Proving the ground-state spin of a seven-site cluster with 14 bonds as a hopping varies

The seven sites have one orbital each, and the 14 bonds are 1–2–…–7, 2–5, 2–6, 2–7, 3–6, 3–7, 4–6, 4–7 and 5–7. The Hamiltonian is H = −t Σ hᵢⱼ + Σ εᵢnᵢ + U Σ nᵢ↑nᵢ↓, where hᵢⱼ = Σσ (c†ᵢσ cⱼσ + h.c.) hops along a bond. Here t = −1 and U = 4, so energies are in units of |t|. The site energy εᵢ is −3 on site 4, and 0 elsewhere.

Let H(λ) be this Hamiltonian with the hopping on 3–6, 3–7, 5–6 and 5–7 multiplied by λ. E(S) is the finite model's lowest energy with six electrons and total spin S. Which spin is lowest at each point of 0.2 ≤ λ ≤ 1.2?

Lower bounds are rounded down, intervals where the spin is proved are rounded inwards, and those that contain a crossing outwards. Percentages come from the printed intervals.

Values on a grid prove nothing in between, but each E is a minimum of functions linear in λ, and so is concave. It therefore lies above the chord through any two lower bounds, between their points, and below the straight line ⟨H(λ)⟩ of any one trial state, whose slope is that state's hopping energy on the scaled bonds per unit λ. The lower bounds below come from verified Cholesky factorizations (the numbers of multiplets are 490 for S = 0 and 588 for S = 1; 1.3 s in all), and the lines from the lowest state at each point, rounded upwards.

λ | E(0) ≥ | line above E(0) | E(1) ≥ | line above E(1) | other spins ≥
0.2 | −8.1828 | −8.4279 + 1.2261λ | −8.0936 | −8.34 + 1.2327λ | −7.7303
0.255 | −8.1166 | −8.4176 + 1.1808λ | −8.1150 | −7.97 − 0.5684λ | −7.7681
0.3 | −8.0729 | −8.0721 − 0.0021λ | −8.1415 | −7.959 − 0.608λ | −7.8025
0.5 | −8.1346 | −7.8211 − 0.6268λ | −8.2808 | −7.8876 − 0.7862λ | −7.9758
0.8 | −8.5458 | −6.9787 − 1.9588λ | −8.5619 | −7.6755 − 1.1077λ | −8.2774
0.84 | −8.6259 | −6.9089 − 2.0439λ | −8.6074 | −7.6253 − 1.1689λ | −8.3208
1 | −8.9778 | −6.6343 − 2.3433λ | −8.8940 | −6.5183 − 2.3756λ | −8.5012
1.2 | −9.4767 | −6.319 − 2.6313λ | −9.4015 | −6.1897 − 2.6764λ | −8.7419

The lines above E(1) from λ = 0.5 and 0.8 meet at λ ≈ 0.65972, at a height of −8.4063. The nearest rival chord, under E(0), is at −8.3535 there and clears both ends too, so S = 1 on that whole interval. Between λ = 1 and 0.84, the chord under E(1) minus the line −6.6343 − 2.3433λ above E(0) goes from 0.0836 to −0.004728, which gives S = 0 from 1 down to 0.849. Between λ = 0.8 and 0.84, the chord under E(0) minus the line −7.6755 − 1.1077λ above E(1) goes from 0.01586 to −0.019932, which gives S = 1 from 0.8 up to 0.8177. The points were chosen one at a time, each near the middle of a long stretch that was still open. Using every interval's chords and the lines from its two ends, they decide this much:

point added | proved | share of the range left open
0.2 and 1.2 | S = 0 on (0.2, 0.23) and (1.15, 1.2) | 92%
0.5 | S = 0 on (0.2, 0.24) and (1.13, 1.2); S = 1 on (0.35, 0.62) | 62%
1 | S = 0 on (0.2, 0.24) and (0.93, 1.2); S = 1 on (0.35, 0.66) | 38%
0.8 | S = 0 on (0.2, 0.24) and (0.86, 1.2); S = 1 on (0.35, 0.81) | 16%
0.3 | S = 0 on (0.2, 0.252) and (0.855, 1.2); S = 1 on (0.26, 0.815) | 4.8%
0.84 | S = 0 on (0.2, 0.252) and (0.82, 1.2); S = 1 on (0.26, 0.817) | 1.1%
0.255 | S = 0 on (0.2, 0.2558) and (0.8197, 1.2); S = 1 on (0.2561, 0.8177) | 0.23%

The singlet and the triplet cross somewhere in 0.2558 ≤ λ ≤ 0.2561. At λ = 0.255 their lines' slopes are 1.1808 and −0.5684, so raising λ favours the triplet. The triplet and the singlet cross somewhere in 0.8177 ≤ λ ≤ 0.8197. At λ = 0.8 their lines' slopes are −1.1077 and −1.9588, so raising λ favours the singlet.